Relaxation rate of a kinetically constrained spin chain

In equilibrium the sites of an infinite chain independently hold 0 or 1, with probabilities 1/4 and 3/4. Site i is redrawn at rate 1 in the surroundings 0·00, 0·01, 0·11, 1·00, 1·10, 1·11 (the dot is site i), and is frozen otherwise. Bound the generator's gap Δ.

All bounds are rounded outwards (lower ones down, upper ones up). The percentage width comes from the printed bounds, as does the percentage after “at least”, which is rounded down.

Minus the generator is H = Σhᵢ, where hᵢ = g(1 − average over site i), and the rate g depends on the context, which is written with a dot for that site. A site with 11 on its right is always mobile, so that string can spread to free any site, and only constants are invariant.

On 2 free sites (in parentheses) between fixed ones, the nonzero blocks of H are
0(00,01,10,11)00 (and 1 more with this spectrum): [[6,−3,−3,0], [−1,1,0,0], [−1,0,4,−3], [0,0,−1,1]]/4, characteristic polynomial x(x − 1)(4x² − 8x + 1), eigenvalues 0, (2 − √3)/2, 1, (2 + √3)/2
0(00,01,10)01: [[6,−3,−3], [−1,1,0], [−1,0,1]]/4, eigenvalues 0, 1/4, 7/4
0(00,01,10,11)10 (and 1 more with this spectrum): [[3,0,−3,0], [0,3,0,−3], [−1,0,4,−3], [0,−1,−1,2]]/4, eigenvalues 0, 1/2, 1, 3/2
0(00,01,10,11)11 (and 1 more with this spectrum): [[6,−3,−3,0], [−1,4,0,−3], [−1,0,4,−3], [0,−1,−1,2]]/4, eigenvalues 0, 1 (×2), 2
1(01,10,11)10: [[3,0,−3], [0,3,−3], [−1,−1,2]]/4, eigenvalues 0, 3/4, 5/4

On 3 free sites, the slowest blocks of H are
0(000,001,010,011,100,101,110,111)10: [[6,0,−3,0,−3,0,0,0], [0,6,0,−3,0,−3,0,0], [−1,0,4,−3,0,0,0,0], [0,−1,−1,5,0,0,0,−3], [−1,0,0,0,1,0,0,0], [0,−1,0,0,0,4,0,−3], [0,0,0,0,0,0,3,−3], [0,0,0,−1,0,−1,−1,3]]/4, eigenvalues 0, 0.0972, 0.585, 0.762, 1.24, …
1(000,001,010,011,100,101,110,111)01: [[9,−3,−3,0,−3,0,0,0], [−1,1,0,0,0,0,0,0], [−1,0,4,0,0,0,−3,0], [0,0,0,3,0,0,0,−3], [−1,0,0,0,7,−3,−3,0], [0,0,0,0,−1,4,0,−3], [0,0,−1,0,−1,0,2,0], [0,0,0,−1,0,−1,0,2]]/4, eigenvalues 0, 0.0845, 0.201, 0.789, 1.12, …
1(000,001,010,011,100,101,110,111)10: [[6,0,−3,0,−3,0,0,0], [0,3,0,−3,0,0,0,0], [−1,0,7,−3,0,0,−3,0], [0,−1,−1,5,0,0,0,−3], [−1,0,0,0,1,0,0,0], [0,0,0,0,0,3,0,−3], [0,0,−1,0,0,0,4,−3], [0,0,0,−1,0,−1,−1,3]]/4, eigenvalues 0, 0.110, 0.525, 0.759, 1.23, …

A short certificate, checked exactly, is M = 0.25{h₁,h₂} + 0.38{h₂,h₃} + 0.3{h₃,h₄} + 0.07{h₄,h₅} + 0.35{h₁,h₃} + 0.42{h₂,h₄} + 0.23{h₃,h₅} + 0.55{h₁,h₄} + 0.45{h₂,h₅} + {h₁,h₅} + ΣᵢΣ_P aᵢ(P) Pᵢ ≥ 0, where h = ΣP, with one projector P for each context:
context | a₁, a₂, a₃, a₄, a₅ | 1 − Σa
0·00 | 0.01, 0.14, 0.32, 0.2, 0.06 | 0.27
0·01 | −0.05, 0.15, 0.29, 0.21, 0.13 | 0.27
0·11 | 0.24, 0.28, 0.18, 0.03, 0 | 0.27
1·00 | 0.11, 0.2, 0.3, 0.1, 0.02 | 0.27
1·10 | −0.04, 0.23, 0.3, 0.15, 0.09 | 0.27
1·11 | 0.2, 0.1, 0.27, 0.15, 0.01 | 0.27
The anticommutators have total weight 1 at each distance up to 4, as in H², and farther terms commute and have products ≥ 0. So the translates of M add up to at most H² − 0.27H, and Δ ≥ 0.27.

Upper bounds. A test function Σₓe^(ikx)uₓ gives Δ ≤ f/S, its Dirichlet form over its variance, per site. Below, [w] is 1 where the string w occurs and 0 elsewhere. For u = [10] at k = π, f sums probability × rate × |change|² over one direction of each move that contributes: 0(1→0)0 3/64 × 1/4 × 1; 1(1→0)00 9/256 × 1/4 × 4; 1(1→0)1 27/64 × 1/4 × 1. S is the Fourier sum of the covariances at all distances, and both come from unrounded values. The best few distinct bounds from each length of string, with k the best multiple of π/2 or π/3 for each u:
u | mean | covariance at distance 0, 1, … | k | S | f | Δ ≤
[0] | 1/4 | 3/16 | 0 | 3/16 | 39/256 | 13/16
[00] | 1/16 | 15/256, 3/256 | 0 | 21/256 | 21/256 | 1
[10] | 3/16 | 39/256, −9/256 | π | 57/256 | 39/256 | 13/19
[001] | 3/64 | 183/4096, −9/4096, −9/4096 | 0 | 147/4096 | 111/4096 | 37/49
[110] | 9/64 | 495/4096, −81/4096, −81/4096 | π | 495/4096 | 387/4096 | 43/55
[0010] | 3/256 | 759/65536, −9/65536, −9/65536, 27/65536 | 0 | 777/65536 | 183/16384 | 244/259
[10010] | 9/1024 | 0.00871, −0.0000772, −0.0000772, 0.000335, … | 2π/3 | 315/32768 | 10521/1048576 | 167/160
[001001] | 9/4096 | 0.00219, −4.83×10⁻⁶, −4.83×10⁻⁶, 0.0000982, … | 2π/3 | 0.00241 | 0.00270 | 1.13
Optimizing u on 2, 3, 7, 9 sites (2, 4, 64, 256 parameters, 0.4 s) gives Δ ≤ 0.671, 0.610, 0.4683, 0.4673 at k = π, 0, 0, 0.

Lower bounds. Let εₘ be the least nonzero level of m consecutive terms with the worst fixed boundary. Terms more than 2 apart commute, so their products are ≥ 0, and ‖h‖ ≤ 1. Squaring the block and adding its translates, as Knabe did, then gives Δ ≥ (mεₘ − 2²)/(m − 2), which no length below makes positive. More flexibly, a semidefinite program makes Σᵢⱼhᵢhⱼ/(m − |i − j|) − γΣhᵢ/m + Y⊗1 − 1⊗Y ≥ 0 on the block, where Y acts on the excited states of m − 1 terms, within each class of strings that they connect. Over all translates Y cancels and only distant products are missing, so H² ≥ γH and Δ ≥ γ.
m | largest matrix | εₘ ≥ | that boundary | unknowns in Y | γ | seconds
3 | 8 | 0.0845 | 1…01 | 42 | fails (≈ −0.18) | 0.03
4 | 16 | 0.1066 | 0…01 | 224 | 0.344 | 0.08
5 | 32 | 0.1069 | 0…10 | 960 | 0.441 | 0.3
6 | 64 | 0.1070 | 1…10 | 3968 | 0.4614 | 11
7 | 128 | 0.1070 | 0…10 | – | not run | 0.06
8 | 256 | 0.1070 | 1…10 | – | not run | 0.3

What mattered at m = 5. Each version of that inequality is limited by a worst block state (uncertified), whose products at distance 0, 1, … add up to about the best γ, in units of its energy. With Y = 0 it has <1, 6, 17, 38, 39% of its energy on successive terms, whereas Y forces equal shares.
version | % of its energy in the leading contexts | products by distance | γ
Y = 0 | 0·01: 49, 1·00: 28, 1·10: 18, 0·00: 3, the rest: 2 | 1.000, −0.987, −0.180, 0.032, 0.0001 | none
no products beyond distance 2 | 0·00: 67, 1·00: 14, 0·01: 12, 1·10: 3, the rest: 4 | 1.0000, −0.6142, −0.3191 | 0.0666
full | 0·11: 25, 0·00: 25, 1·11: 16, 0·01: 15, the rest: 19 | 1.000, −0.402, −0.351, 0.165, 0.030 | 0.441

So 0.4614 ≤ Δ ≤ 0.4673, a width of 1.3% of the upper bound. The level ε₈ ≤ 0.1071, with ≈0, ≈0, ≈0, ≈0, <1, 41, 51, 8% of its energy on successive terms, lies at least 76% below Δ: the ends put it inside the bulk gap.